Bound states of a network with five attractive vertices and three leads

The wires are AB, AC, AI, CD, CE, CF, EG, FH, FK, GL, HI, HJ, JK, JL of length 1. Half-infinite leads start at G (three of them). A continuous ψ has the energy ∫ψ′² + Σαψ(vertex)², with α = −1 at E, F, I, K and L; α = 0 at A, B, C, D and G; α = 2 at H and J. Count the levels λ = −κ² below the continuum, and bound them.

Bounds on λ and κ are rounded outwards (lower ones down, upper ones up), and for the supersolution κ coth κℓ is rounded down and κ/sinh κℓ up. Percentages and factors come from the printed bounds, and are rounded up.

For given vertex values, named after the vertices, the least energy is approached with ψ linear on the wires and nearly constant on the leads:

3A² + B² + 4C² + D² + E² + 2F² + 2G² + 5H² + I² + 5J² + K² + L² − 2AB − 2AC − 2AI − 2CD − 2CE − 2CF − 2EG − 2FH − 2FK − 2GL − 2HI − 2HJ − 2JK − 2JL
= (B − A)² + (D − C)² + 2(A − C/2 − I/2)² + (E − C − G)² + (G − C − L)² + (1/2)(I − C − 2H)² + (K − F − J)² + (F − C − H − J)² + 2(H − C − J)² − 3(C + J + L/3)² + 4J² + (1/3)L².

With one negative square, there is exactly one negative level.

Cutting every wire at its midpoint lowers all levels, and forcing ψ = 0 at a vertex's neighbours raises the lowest. Either way, each attractive vertex is left at the centre of a star, whose κ solves one equation.

vertex | cut star | pinned star
E, I, K, L | κ[2 tanh(κ/2)] = 1, κ ≤ 1.044 | unbound: Σ1/ℓ = 2 ≥ 1
F | κ[3 tanh(κ/2)] = 1, κ ≤ 0.84 | unbound: Σ1/ℓ = 3 ≥ 1

So λ₁ ≥ −1.09. No pinned star binds, though the network does.

For given vertex values, the least energy plus κ²∫ψ² is a quadratic form. Its matrix Q has the diagonal α + κ×(leads) + Σκ coth κℓ and the off-diagonals −κ/sinh κℓ. At κ = 0.51, (κ coth κℓ, κ/sinh κℓ) is (1.085, 0.958) for ℓ = 1. Rounded down and applied to (28, 25, 31, 28, 41, 43, 19, 19, 39, 19, 51, 32), Q gives

A: 3.255×28 − 0.958×(25 + 31 + 39) = 0.13
B: 1.085×25 − 0.958×28 = 0.301
C: 4.340×31 − 0.958×(28 + 28 + 41 + 43) = 0.42
D: 1.085×28 − 0.958×31 = 0.682
E: 1.170×41 − 0.958×(31 + 19) = 0.07
F: 2.255×43 − 0.958×(31 + 19 + 51) = 0.207
G: 3.700×19 − 0.958×(41 + 32) = 0.366
H: 5.255×19 − 0.958×(43 + 39 + 19) = 3.087
I: 1.170×39 − 0.958×(28 + 19) = 0.604
J: 5.255×19 − 0.958×(19 + 51 + 32) = 2.129
K: 1.170×51 − 0.958×(43 + 19) = 0.274
L: 1.170×32 − 0.958×(19 + 19) = 1.036

Such a positive vector with no negative row (a supersolution) makes Q positive semidefinite, so λ₁ ≥ −0.2601. In general Q has one negative pivot for each level below −κ². Take the pivots from A to L.

At κ = 0.495 they are 3.24, 0.796, 3.94, 0.846, 0.861, 1.84, 2.51, 4.73, 0.448, 4.94, 0.217, 0.013, and at 0.494 the negative one is L's −0.0017, so −0.24503 ≤ λ₁ ≤ −0.24403.

Against that upper bound, κ² of the deepest cut star overstates the binding energy by at most a factor of 4.5, and the supersolution, with κ set just above the numerical ground state's, overstates it by at most 6.6%.

With R the inverse of the zero-energy form's matrix, changing one α by −1/Rᵥᵥ makes that form singular, and a level passes through zero.

vertex | α | Rᵥᵥ | the count becomes
A | 0 | 7/4 | 2 for α < −4/7 ≈ −0.571
B | 0 | 11/4 | 2 for α < −4/11 ≈ −0.364
C | 0 | 1/4 | 2 for α < −4
D | 0 | 5/4 | 2 for α < −4/5
E | −1 | 2 | 2 for α < −3/2
F | −1 | 3/2 | 2 for α < −5/3
G | 0 | 9/4 | 2 for α < −4/9 ≈ −0.444
H | 2 | 1/2 | 2 for α < 0
I | −1 | 17/4 | 2 for α < −21/17 ≈ −1.24
J | 2 | 1/4 | 2 for α < −2
K | −1 | 11/4 | 2 for α < −15/11 ≈ −1.36
L | −1 | 3 | 2 for α < −4/3